A donor in a flat parabolic dot

The confinement has ω_x = 0.5 and ω_y = 1. In effective atomic units and without spin, H = ½p² + 0.125x² + ½y² − 1/r. Enclose E, the lowest level with odd parity under x → −x and even parity under y → −y, in the 2D continuum.

Bounds, including intermediate ones, are rounded outwards (lower ones down, upper ones up). Gaps and percentages come from the printed numbers.

Expanded, H = H₀ − 1/r with H₀ = ½p² + 0.125x² + ½y². Its normal modes have Ω = 0.5 along x, with one quantum of 0.5 for the odd parity; Ω = 1 along y. So its spectrum in the sector starts at E₀ = 1.25.

Dropping the harmonic terms leaves the Coulomb level n = 3/2, so E ≥ −2/9. Giving 0.25p² to the attraction puts its level n = 3/2 at −(2/9)/0.5. Then H₀ − 0.25p² starts at 1.25·√0.5 ≥ 0.8838. Together, E ≥ 0.4393. From above, the trial function r e^(−λr) with n, abs(m) = 3/2, 1 has ⟨H⟩ = 0.5λ² − (2/3)λ + (35/32)/λ², and λ = 1.4 gives E ≤ 0.6048.

To prove E ≥ ε, show that H − ε has no negative eigenvalue. For a share t of the kinetic energy, write H − ε = [t(p² + λ²)/2 − 1/r] + W. The bracket is diagonal in the Sturmians, which are Coulomb functions with the common exponent λ and ⟨1/r⟩ = 1. Its entries are tλn − 1, with n = radial nodes + |m| + ½, so only the first few are negative. If W ≥ 0, then W ≥ WP(PWP)⁻¹PW for any projector P (Aronszajn), and with P on a few Sturmians that leaves a finite matrix. For one function φ, with w = ⟨s, Wφ⟩ on each Sturmian s, the determinant changes sign, so that one negative eigenvalue is lifted, if ⟨φ, Wφ⟩ + Σw²/(tλn − 1) < 0. Sturmians left out of a table have w = 0.

Take t = 0.3323, λ = 1.8 and ε = 0.4824. Then H₀ − 0.16615p² starts at 1.25·√0.6677 ≥ 1.0214. That is at least ε + tλ²/2 = 1.020726, so W ≥ 0. For the single Sturmian φ with n, abs(m) = 3/2, 1,
  Wφ = [1.80279/r − 2.1024 + 0.125x² + ½y²]φ.
The table has each operator's element between s and φ at λ = 1. By scaling, w is their sum with the weights −2.1024/1.8 = −1.168, 0.125/1.8³ ≈ 0.021433 and 0.5/1.8³ ≈ 0.085734, plus 1.80279 for s = φ.
s (n, abs(m)) | overlap | x² | y² | w | tλn − 1 | w²/(tλn − 1)
3/2, 1 | 3/2 | 45/8 | 15/8 | 0.3321 | −0.10279 | −1.073
5/2, 1 | −√3/2 | −45√3/8 | −15√3/8 | 0.5243 | 0.49535 | 0.5549
7/2, 1 | 0 | 45√6/16 | 15√6/16 | 0.3445 | 1.09349 | 0.1085
7/2, 3 | 0 | 21√10/16 | −21√10/16 | −0.2669 | 1.09349 | 0.06515
9/2, 1 | 0 | −9√10/16 | −3√10/16 | −0.08896 | 1.69163 | 0.004678
9/2, 3 | 0 | −3√70/16 | 3√70/16 | 0.1009 | 1.69163 | 0.006018
The last column and ⟨φ, Wφ⟩ = 0.3321 add up to −0.0017 < 0. That lifts the bracket's only negative entry, so E ≥ 0.4824.

Now P takes all Sturmians with n ≤ N. The upper bound is Rayleigh–Ritz's in the same shells, with its own λ, and both are checked in interval arithmetic.
N | functions | λ | t | lower | upper | gap/binding | seconds, given λ
3/2 | 1 | 1.7 | 0.358 | 0.483 | 0.61 | 0.17 | 0.02
5/2 | 2 | 2.4 | 0.2157 | 0.4853 | 0.541 | 0.073 | 0.02
7/2 | 4 | 1.9 | 0.3058 | 0.4895 | 0.501 | 0.015 | 0.02
11/2 | 9 | 1.9 | 0.3055 | 0.49005 | 0.49114 | 0.0014 | 0.02
15/2 | 16 | 3 | 0.1475 | 0.490213 | 0.490304 | 1.2e-4 | 0.02
21/2 | 30 | 4 | 0.08794 | 0.4902529 | 0.49025779 | 6.4e-6 | 0.03
29/2 | 56 | 4 | 0.087 | 0.490257261 | 0.490257276 | 2.0e-8 | 0.02
The binding energy obeys 0.759742724 ≤ E₀ − E ≤ 0.759742739, and relative gaps use its lower end. The earlier lower bounds fall short of the best upper one by 94% (free atom), 6.7% (shared kinetic energy) and 1.0% (one-function projection).

Keeping only the lowest angular momenta, at N = 15/2 and the same λ, with t searched afresh:
max abs(m) | its weight in ψ at N = 29/2 (uncertified) | lower | upper
1 | 0.9818 | 0.4873 | 0.526
3 | 0.0178 | 0.49016 | 0.4917
5 | 3.9e-4 | 0.490212 | 0.490337

The best Ritz function's moments (uncertified), with the first trial's in brackets, are ⟨1/r⟩ ≈ 0.856 (0.933), ⟨x²⟩ ≈ 1.99 (1.91) and ⟨y²⟩ ≈ 0.420 (0.638).

Other levels, bounded the same way:
sector | level | lower | upper | level − E ≥ | ≤
even in x, even in y | 1 | −1.89475 | −1.89473 | −2.38501 | −2.38498
even in x, odd in y | 1 | 0.86251 | 0.86253 | 0.37225 | 0.37228
odd in x, odd in y | 1 | 1.67274 | 1.67280 | 1.18248 | 1.18255

Varying a factor on the confining frequencies:
factor | E₀ | binding at least | at most
0.3 | 0.375 | 0.46465 | 0.46466
0.7 | 0.875 | 0.65177 | 0.65178
1 | 1.25 | 0.75974 | 0.75975
1.4 | 1.75 | 0.88169 | 0.88170